Entropy of a three-state model with anisotropic exclusions on the square lattice

Each site of the infinite square lattice is in one of the states a, b, c. Neighbours along x may not form the pairs ac, bb or cc, and neighbours along y may not form the pairs aa or bc, in either order. All allowed configurations have weight 1. Bound κ = lim Z^(1/N), where Z sums these weights on a rectangle of N sites with free boundaries. The entropy per site is ln κ.

Bounds are rounded outwards (lower ones down, upper ones up). Gaps and percentages come from the printed numbers.

Let λₙ and μₙ be the growth factors of Z per row on an open strip and on a cylinder, with rows of n sites along y. Building Z column by column instead uses a matrix S that is symmetric, because the weights are mirror symmetric. Rayleigh's principle for S, with half of a strip as trial vector, gives κ^(n−m) ≥ λₙ/λₘ for odd m < n, and tr Sⁿ gives κⁿ ≤ μₙ for even n (Calkin–Wilf).

Each growth factor is the top eigenvalue of a transfer matrix T. Rows equivalent under spatial symmetry form one class. Entry (i, j) sums the weights of all rows of class j that can follow one of class i. Rows that are forbidden, or that nothing can follow, are left out.

Strip of 1, on a, b, c: T = [1 1 0; 1 0 1; 0 1 0] has the characteristic factor x³ − x² − 2x + 1, so λ₁ ≈ 1.8019.
Strip of 2, on ab, ac, bb, cc: T = [1 1 0 0; 1 0 1 0; 0 2 0 1; 0 0 1 0] has the characteristic factor x³ − 4x − 1, so λ₂ ≈ 2.1149. Closing it changes nothing, so μ₂ = λ₂.
Strip of 3, on aba, abb, aca, acc, bab, bac, bbb, cac, ccc: T = [0 0 1 0 1 0 0 0 0; 0 0 1 1 0 1 0 0 0; 1 2 0 0 0 0 1 0 0; 0 1 0 0 0 0 1 0 0; 1 0 0 0 0 0 0 1 0; 0 1 0 0 0 1 0 0 0; 0 0 1 2 0 0 0 1 1; 0 0 0 0 1 0 1 0 0; 0 0 0 0 0 0 1 0 0] maps (21, 32, 46, 28, 15, 17, 49, 22, 17) to (61, 91, 134, 81, 43, 49, 141, 64, 49), so 91/32 ≤ λ₃ ≤ 134/46. Numerically, λ₃ ≈ 2.8835.
Cylinder of 3, on abb, acc, bbb, ccc: T = [0 1 0 0; 1 0 1 0; 0 3 0 1; 0 0 1 0] has the characteristic factor x⁴ − 5x² + 1, so μ₃ ≈ 2.1889.
Strip of 4, on abab, abac, abba, abbb, acab, acac, acca, accc, babb, bacc, bbac, bbbb, cacc, cccc: T = [1 0 0 0 0 1 0 0 0 0 0 0 0 0; 0 0 0 0 1 0 0 0 1 0 0 0 0 0; 0 0 0 0 2 0 1 0 0 0 0 0 0 0; 0 0 0 0 1 1 1 1 0 1 0 0 0 0; 0 1 1 1 0 0 0 0 0 0 1 0 0 0; 1 0 0 1 0 0 0 0 1 0 0 1 0 0; 0 0 1 2 0 0 0 0 0 0 0 1 0 0; 0 0 0 1 0 0 0 0 0 0 0 1 0 0; 0 1 0 0 0 1 0 0 0 0 0 0 1 0; 0 0 0 1 0 0 0 0 0 0 1 0 0 0; 0 0 0 0 1 0 0 0 0 1 1 0 0 0; 0 0 0 0 0 2 1 2 0 0 0 0 2 1; 0 0 0 0 0 0 0 0 1 0 0 1 0 0; 0 0 0 0 0 0 0 0 0 0 0 1 0 0] maps (9, 8, 18, 28, 17, 25, 32, 19, 13, 10, 10, 44, 15, 12) to (34, 30, 66, 103, 64, 94, 118, 72, 48, 38, 37, 162, 57, 44), so 66/18 ≤ λ₄ ≤ 57/15. Numerically, λ₄ ≈ 3.7184.
Cylinder of 4, on abab, abac, abbb, acac, accc, bbbb, cccc: T = [1 0 0 1 0 0 0; 0 1 1 0 0 0 0; 0 1 0 1 1 0 0; 1 0 2 0 0 1 0; 0 0 1 0 0 1 0; 0 0 0 2 4 0 1; 0 0 0 0 0 1 0] has the characteristic factor x³ − 5x² + 6x − 1, so μ₄ ≈ 3.2470.

Each eigenvalue lies between a Rayleigh quotient and the largest ratio (Tv)ᵢ/vᵢ of a positive vector (Collatz–Wielandt), and what follows uses those enclosures unrounded, or the exact values. The table takes the best m, and gives the least gap so far in ln κ over the entropy, Δ ≈ 0.282 per site.
n | m | κ ≥ | κ ≤ | gap/Δ | time
2 | 1 | 1.1736 | 1.4543 | 76% | <0.01 s
3 | 1 | 1.2650 | – | 49% | <0.01 s
4 | 3 | 1.2895 | 1.3424 | 14% | <0.01 s
5 | 3 | 1.3137 | – | 7.7% | <0.01 s
6 | 3 | 1.3133 | 1.3292 | 4.2% | <0.01 s
7 | 5 | 1.3218 | – | 2.0% | <0.01 s
8 | 5 | 1.3216 | 1.3270 | 1.4% | 0.06 s
9 | 7 | 1.3248 | – | 0.59% | 0.07 s
10 | 7 | 1.3247 | 1.3266 | 0.48% | 0.9 s
11 | 9 | 1.32587 | – | 0.20% | 1 s
12 | 9 | 1.32582 | 1.32646 | 0.16% | 14 s

Parity matters here: λ₃/λ₂ = 1.363 exceeds κ and μ₃^(1/3) = 1.298 is below κ. Strips and cylinders with rows along x give 1.312 ≤ κ ≤ 1.338 up to n = 8.

Altogether 1.32587 ≤ κ ≤ 1.32646, so 0.28206 ≤ ln κ ≤ 0.28252. Averaging each interaction independently, like Pauling, gives κ ≈ 3 × 2/3 × 5/9 = 1.1111, whose logarithm lies 63% of Δ below the lower bound.